A ground-state bootstrap for a spin-½ chain with XXZ, ZXX and ZZ terms

Each site n ∈ ℤ has a spin ½, with Pauli matrices Xₙ, Yₙ, Zₙ, and

H = Σₙ [−XₙXₙ₊₁Zₙ₊₂ − ZₙXₙ₊₁Xₙ₊₂ + ZₙZₙ₊₁].

Without a trial state, bound ⟨XₙXₙ₊₂⟩ and the energy per site, e, in every translation-invariant ground state.

Bounds are rounded outwards (lower ones down, upper ones up). Widths and percentages come from the printed bounds.

A ground state is stationary and no local operator A can lower its energy, so ⟨[H, A]⟩ = 0 and ⟨A†[H, A]⟩ ≥ 0. Here

[H, Xₙ] = 2i(Zₙ₋₁Yₙ + YₙZₙ₊₁ − Xₙ₋₂Xₙ₋₁Yₙ − YₙXₙ₊₁Xₙ₊₂),
[H, Yₙ] = 2i(−Zₙ₋₁Xₙ − XₙZₙ₊₁ + Xₙ₋₂Xₙ₋₁Xₙ − Zₙ₋₂Xₙ₋₁Zₙ − Xₙ₋₁ZₙZₙ₊₁ − Zₙ₋₁ZₙXₙ₊₁ + XₙXₙ₊₁Xₙ₊₂ − ZₙXₙ₊₁Zₙ₊₂),
[H, Zₙ] = 2i(Zₙ₋₂Xₙ₋₁Yₙ + Xₙ₋₁YₙZₙ₊₁ + Zₙ₋₁YₙXₙ₊₁ + YₙXₙ₊₁Zₙ₊₂).

A semidefinite program over locally translation-invariant density matrices on four spins gives only ⟨XₙXₙ₊₂⟩ ≥ −1. Each line adds one equation, or the real part of one inequality, rescaled and with its strings translated to the origin. It was picked for its gain and brevity, from up to 12 violated ones tried at that step. Its value at the previous optimum and the program's new bound follow.
- A = X₂ − iZ₁Y₂: ⟨2Z₁Z₂ + Z₁Z₃ − X₁X₂Z₃ − 2Z₁X₂X₃ − Z₁X₃X₄⟩ ≤ −1 (was 0.00), and still ⟨XₙXₙ₊₂⟩ ≥ −1.
- A = X₁Z₂ + iZ₁Y₂: ⟨3Z₁Z₂ − X₁X₃ − Z₁Z₃ − 4X₁X₂Z₃ − Y₁Y₂Z₃ − 5Z₁X₂X₃ + X₁X₂X₃X₄ + Y₁Y₂X₃X₄ + Z₁X₂Z₃X₄⟩ ≤ 0 (was 4.00), and now ⟨XₙXₙ₊₂⟩ ≥ −0.902.
- A = Y₁X₂: ⟨Z₁Z₂ − X₁X₃ + Z₁Z₃ − Y₁Y₂Z₃ + Z₁X₂X₃ − X₁X₂X₃X₄ + Y₁Y₂X₃X₄ + Z₁X₂Z₃X₄⟩ = 0 (was 0.18), and now ⟨XₙXₙ₊₂⟩ ≥ −0.897.
- A = X₁Y₂: ⟨Z₁Z₂ − X₁X₃ + Z₁Z₃ + X₁X₂Z₃ − Z₁Y₂Y₃ − X₁X₂X₃X₄ + X₁X₂Y₃Y₄ + X₁Z₂X₃Z₄⟩ = 0 (was 0.33), and now ⟨XₙXₙ₊₂⟩ ≥ −0.869.

Starting afresh from ⟨XₙXₙ₊₂⟩ ≤ 1:
- A = 2X₂ − iZ₁Y₂: ⟨10Z₁Z₂ + 4Z₁Z₃ − 5X₁X₂Z₃ − 7Z₁X₂X₃ − 4Z₁X₃X₄⟩ ≤ −4 (was 0.00), and still ⟨XₙXₙ₊₂⟩ ≤ 1.
- A = Y₁X₂: ⟨Z₁Z₂ − X₁X₃ + Z₁Z₃ − Y₁Y₂Z₃ + Z₁X₂X₃ − X₁X₂X₃X₄ + Y₁Y₂X₃X₄ + Z₁X₂Z₃X₄⟩ = 0 (was −4.00), and now ⟨XₙXₙ₊₂⟩ ≤ 0.806.
- A = 2X₁ + Z₁X₂: ⟨12Z₁Z₂ + 2X₁X₃ + 2Z₁Z₃ − 5X₁X₂Z₃ − 2Y₁Y₂Z₃ − 9Z₁X₂X₃ + 2X₁X₂X₃X₄ + 2Y₁Y₂X₃X₄ + 2Z₁X₂Z₃X₄⟩ ≤ 0 (was 0.62), and now ⟨XₙXₙ₊₂⟩ ≤ 0.795.
- A = X₁ − iY₁Z₂: ⟨2Z₁Z₂ + Z₁Z₃ − 2X₁X₂Z₃ − Z₁X₂X₃ − X₁X₂Z₄⟩ ≤ −1 (was −0.76), and now ⟨XₙXₙ₊₂⟩ ≤ 0.791.

Starting afresh from e ≤ 2.001:
- A = X₂ − iZ₁Y₂: ⟨2Z₁Z₂ + Z₁Z₃ − X₁X₂Z₃ − 2Z₁X₂X₃ − Z₁X₃X₄⟩ ≤ −1 (was 4.33), and now e ≤ 0.253.
- A = X₁X₂ + Y₁Y₂: ⟨2Z₁Z₂ − 2Z₁Z₃ − 2X₁X₂Z₃ − 2Z₁X₂X₃ + X₁X₂Z₄ + Z₁X₃X₄⟩ ≤ 0 (was 1.81), and now e ≤ 0.023.
- A = X₁ − iY₁Z₂: ⟨2Z₁Z₂ + Z₁Z₃ − 2X₁X₂Z₃ − Z₁X₂X₃ − X₁X₂Z₄⟩ ≤ −1 (was 1.27), and now e ≤ −0.299.

The state may be averaged over complex conjugation and over the Pauli strings that commute with H, which settles many equations. With the remaining ones that fit the window (for single strings A within it), and the inequalities of all A on k adjacent spins, the bounds are as follows. Widths are those of e, relative to the estimate |e| ≈ 1.34886 from the trial state below.

spins | k | equations | ⟨XₙXₙ₊₂⟩ | e | width / |e| | time
3 | 1 | 0 | −1 to 1 | −2.237 to 0.001 | 166% | 0.05 s
4 | 2 | 2 | −0.709 to 0.724 | −1.689 to −0.333 | 101% | 0.08 s
5 | 3 | 4 | −0.359 to 0.436 | −1.471 to −0.734 | 55% | 0.2 s
6 | 4 | 20 | −0.235 to 0.197 | −1.4139 to −0.964 | 33% | 4 s

A matrix-product state of bond dimension 32 has ⟨XₙXₙ₊₂⟩ = −0.0973 and proves e ≤ −1.34886. On six spins:

conditions | ⟨XₙXₙ₊₂⟩
equations only | −0.741 to 0.558
equations, k = 1 | −0.731 to 0.558
equations, k = 2 | −0.420 to 0.550
equations, k = 3 | −0.288 to 0.356
equations, k = 4 | −0.235 to 0.197
e ≤ −1.34886 only | −0.385 to 0.240
equations, k = 4, e ≤ −1.34886 | −0.221 to 0.069

The interval from commutators, of width 0.432, is 1.4 times narrower than the one from the trial energy, of width 0.625. On six spins positivity alone gives e ≥ −1.4536, and commutators raise that to −1.4139, closing about 38% of its gap to −1.34886. Without a trial state, the best bounds are −0.235 ≤ ⟨XₙXₙ₊₂⟩ ≤ 0.197 and −1.4139 ≤ e ≤ −0.964. They come from the first table's row for six spins. The programs' certificates are not printed.